Casimir bounds for spins 5/2 on a polyhedron of 14 triangles and 1 hexagon

All 11 sites have spin s = 5/2. H = Σ J Sᵢ·Sⱼ over 24 bonds:
J = 1 on the path 1–2–…–11, 1–6, 1–8, 2–8, 2–9, 3–9, 3–11, 4–11, 5–7, 5–11, 6–8, 7–10, 7–11, 8–10, 9–11
Bound E₀, the lowest of its 3.6×10⁸ energies, by splitting H into solvable pieces.

Bounds, including those in the coupled state's steps, are rounded outwards (lower ones down, upper ones up). Gaps, the slack and its shares come from the printed numbers.

If H is a sum of pieces, E₀ is at least the sum of their lowest eigenvalues. S(A) sums the spins on the sites A, so S(A)² = Σ s(s+1) + 2Σ Sᵢ·Sⱼ. Two such spins of sizes a and b, coupled to c (written a ⊗ b → c), have S(A)·S(B) = [c(c+1) − a(a+1) − b(b+1)]/2. Images are under the 4 symmetries generated by (1 4)(2 3)(5 6)(8 11) and (1 4)(2 5)(3 6)(7 9)(8 11).

Minimizing each bond, E₀ ≥ −24×(5/2)×(5/2 + 1) = −210. That would need S₈·S(1,2,6,7,9,10) = −6×8.75 = −52.5, below its minimum −40.

A star is a site with some of its neighbours. A linear program shares the couplings among stars:
  0.5 S₈·S(1,2,6,7,9,10) ≥ −0.5×(5/2)×(15 + 1) = −20; likewise S₁₁·S(3,4,5,7,9,10)
  0.5 S₇·S(5,6,8,10,11) ≥ −0.5×(5/2)×(25/2 + 1) = −16.875; likewise S₉·S(2,3,8,10,11)
  0.5 S₂·S(1,3,8,9) ≥ −0.5×(5/2)×(10 + 1) = −13.75; likewise S₃·S(2,4,9,11), S₅·S(4,6,7,11) and S₆·S(1,5,7,8)
  0.5 S₁₀·S(7,8,9,11) ≥ −0.5×(5/2)×(10 + 1) = −13.75
  0.5 S₁·S(2,6,8) ≥ −0.5×(5/2)×(15/2 + 1) = −10.625; likewise S₄·S(3,5,11)
Pairs in several pieces get their full J: 2×0.5 = 1 on 1–2, 1–8, 2–3, 2–8, 2–9, 7–8, 7–10, 8–10 (and pairs equivalent by symmetry). So E₀ ≥ −2×20 − 2×16.875 − 4×13.75 − 13.75 − 2×10.625 = −163.75. No weights do better: ⟨Sᵢ·Sⱼ⟩ = −7.5 on 1–2, 1–6, 3–4, 4–5, 7–10, 9–10; −6.25 on 1–8, 2–9, 3–9, 4–11, 5–7, 6–7, 8–10, 10–11; −6.875 on 2–3, 2–8, 3–11, 5–6, 5–11, 6–8, 7–8, 7–11, 8–9, 9–11 obeys all such inequalities at this energy. But it makes S(1,2,8)² = 26.25 + 2×(−7.5 − 6.25 − 6.875) = −15, below its minimum 0.75.

Adding triangles:
  0.25 S₁·S(2,6) ≥ −0.25×(5/2)×(5 + 1) = −3.75; likewise S₄·S(3,5)
  0.25 S(1,2,8)² ≥ 0.25×(1/2)×(3/2) = 0.1875; likewise S(1,6,8)², S(3,4,11)² and S(4,5,11)²
  0.25 S₂·S(1,3) ≥ −0.25×(5/2)×(5 + 1) = −3.75; likewise S₃·S(2,4), S₅·S(4,6) and S₆·S(1,5)
  0.25 S(2,3,9)² ≥ 0.25×(1/2)×(3/2) = 0.1875; likewise S(5,6,7)²
  0.25 S(2,8,9)² ≥ 0.25×(1/2)×(3/2) = 0.1875; likewise S(3,9,11)², S(5,7,11)² and S(6,7,8)²
  0.25 S(7,8,10)² ≥ 0.25×(1/2)×(3/2) = 0.1875; likewise S(7,10,11)², S(8,9,10)² and S(9,10,11)²
Pairs in several pieces get their full J: 0.5 + 2×0.25 = 1 on 1–2, 2–3; 2×0.5 = 1 on 1–8, 2–8, 2–9, 7–8, 7–10, 8–10 (and pairs equivalent by symmetry). Subtract the squares' s(s+1) terms, 10.5×8.75 = 91.875. So E₀ ≥ −2×3.75 + 4×0.1875 − 4×3.75 + 2×0.1875 + 4×0.1875 + 4×0.1875 − 91.875 = −111.75. Bicliques such as S(7,9)·S(8,10,11) gain nothing.

S(A)², S(B)² and S(A)·S(B) commute, so mixed pieces are solvable too, bonded or not:
  S₁·S(2,6,8) + 0.25 S(2,6,8)² is least at 5/2 ⊗ 9/2 → 2: (−13.75) + 0.25×24.75 = −7.5625 [2 images]
  −0.12 S₂·S(9,10,11) + 0.1 S(9,10,11)² is least at 5/2 ⊗ 3/2 → 4: −0.12×3.75 + 0.1×3.75 = −0.075 [4 images]
  0.2 S(2,9)·S(3,8) + 0.15 S(2,9)² + 0.06 S(3,8)² is least at 4 ⊗ 5 → 1: 0.2×(−24) + 0.15×20 + 0.06×30 = 0 [4 images]
  0.3 S(2,10)·S(8,9) + 0.06 S(2,10)² + 0.3 S(8,9)² is least at 5 ⊗ 3 → 2: 0.3×(−18) + 0.06×30 + 0.3×12 = 0 [4 images]
  0.32 S₇·S(5,6) + 0.3 S(5,6)² is least at 5/2 ⊗ 1 → 3/2: 0.32×(−3.5) + 0.3×2 = −0.52 [2 images]
  −0.5 S₂·S₆ ≥ −0.5×(5/2)×(5/2) = −3.125; likewise S₃·S₅
Pairs in several pieces get their full J: 0.6 + 2×0.2 = 1 on 2–3, 7–8; 0.5 − 0.5 = 0 on 2–6; 0.5 + 0.3 + 0.2 = 1 on 2–8; 0.32 + 2×0.3 + 0.2 − 0.12 = 1 on 2–9; 0.12 − 0.12 = 0 on 2–10, 2–11; 2×0.3 + 2×0.2 = 1 on 7–10, 8–10 (and pairs equivalent by symmetry). Subtract the squares' s(s+1) terms, 8.46×8.75 = 74.025. So E₀ ≥ −2×7.5625 − 4×0.075 − 2×0.52 − 2×3.125 − 74.025 = −96.74.

Any state's mean energy bounds E₀ from above. A collinear state with 2, 4, 6, 7, 9 down frustrates 1–8, 2–9, 3–11, 5–11, 6–7, 8–10, 10–11 and gives −17×6.25 + 7×6.25 = −62.5. In a coupled state Sᵢ acts as gᵢS(A) (projection theorem), with g = 1 at first. Joining A to B adds the energy K times the product S(A)·S(B), where K = Σ J gᵢgⱼ over the bonds between them:
  Align S(2,6,10) to 15/2: g = 1/3.
  Align S(3,5) to 5: g = 1/2.
  Align S(7,9) to 5: g = 1/2.
  S(3,5) with S₄, 5 ⊗ 5/2 → 5/2: product (8.75 − 30 − 8.75)/2 = −15, K = 2×1×(1/2) = 1, energy −15; g scales by (30 − 15)/8.75 = 12/7 and −5/7.
  S(2,6,10) with S(3,4,5), 15/2 ⊗ 5/2 → 5: product (30 − 63.75 − 8.75)/2 = −21.25, K = 2×1×(1/3)×(6/7) = 4/7, energy −85/7; g scales by (63.75 − 21.25)/30 = 17/12 and −5/12.
  S(2…6,10) with S₈, 5 ⊗ 5/2 → 9/2: product (24.75 − 30 − 8.75)/2 = −7, K = 3×1×(17/36) = 17/12, energy −119/12; g scales by (30 − 7)/24.75 = 92/99 and 7/99.
  S(7,9) with S₁₁, 5 ⊗ 5/2 → 5/2: product (8.75 − 30 − 8.75)/2 = −15, K = 2×1×(1/2) = 1, energy −15; g scales by (30 − 15)/8.75 = 12/7 and −5/7.
  S₁ with S(7,9,11), 5/2 ⊗ 5/2 → 5: product (30 − 8.75 − 8.75)/2 = 6.25, K = 0, energy 0; g scales by 1/2 and 1/2.
  S(1,7,9,11) with S(2…6,8,10), 5 ⊗ 9/2 → 1/2: product (0.75 − 30 − 24.75)/2 = −27, K > 0.98416, energy < −26.572.
So E₀ ≤ −2×15 − 85/7 − 119/12 − 26.572 < −78.631, with S = 1/2.

method | certified E₀ | relative gap to −85.685
24 bonds | ≥ −210.000 | 145%
+ 229 stars | ≥ −163.750 | 91%
+ 14 triangles | ≥ −111.750 | 30%
+ 21 bicliques | ≥ −111.750 | 30%
18 pieces as above | ≥ −96.740 | 13%
best mixed pieces found on pairs, ≤ 6 connected sites, stars or bicliques (0.3 s) | ≥ −92.626 | 8.1%
SDP, ⟨O†O⟩ ≥ 0 for O linear in the spins (20 moments, <0.1 s) | ≥ −104.259 | 22%
SDP, O quadratic (456 moments, 0.5 s) | ≥ −87.812 | 2.5%
collinear | ≤ −62.500 | 27%
coupled | ≤ −78.631 | 8.2%
matrix-product state (80 multiplets kept, S = 1/2, 6 s) | ≤ −85.685 | 0

Uncertified ⟨Sᵢ·Sⱼ⟩, averaged over images, in the matrix-product state (coupled state in brackets): −6.65 (−6.71) on 1–2, −0.93 (0.86) on 1–8, −5.49 (−6.07) on 2–3, −2.19 (−3.25) on 2–8, −2.20 (−0.62) on 2–9, −4.68 (−4.16) on 7–8, −4.46 (−5.08) on 7–10, −0.53 (0.46) on 8–10. The last split's slack, −85.685 + 96.74 = 11.055, divides among its pieces by how far their means in that state (from unrounded correlations) exceed their minima:
piece | mean | minimum | share with images
0.3 S(2,10)·S(8,9) + 0.06 S(2,10)² + 0.3 S(8,9)² | 0.84 | 0 | 30%
0.2 S(2,9)·S(3,8) + 0.15 S(2,9)² + 0.06 S(3,8)² | 0.56 | 0 | 20%
0.32 S₇·S(5,6) + 0.3 S(5,6)² | 0.55 | −0.52 | 19%
−0.12 S₂·S(9,10,11) + 0.1 S(9,10,11)² | 0.33 | −0.075 | 15%
S₁·S(2,6,8) + 0.25 S(2,6,8)² | −6.83 | −7.5625 | 13%
−0.5 S₂·S₆ | −3.02 | −3.125 | 2%
Rounding makes the shares total 99%.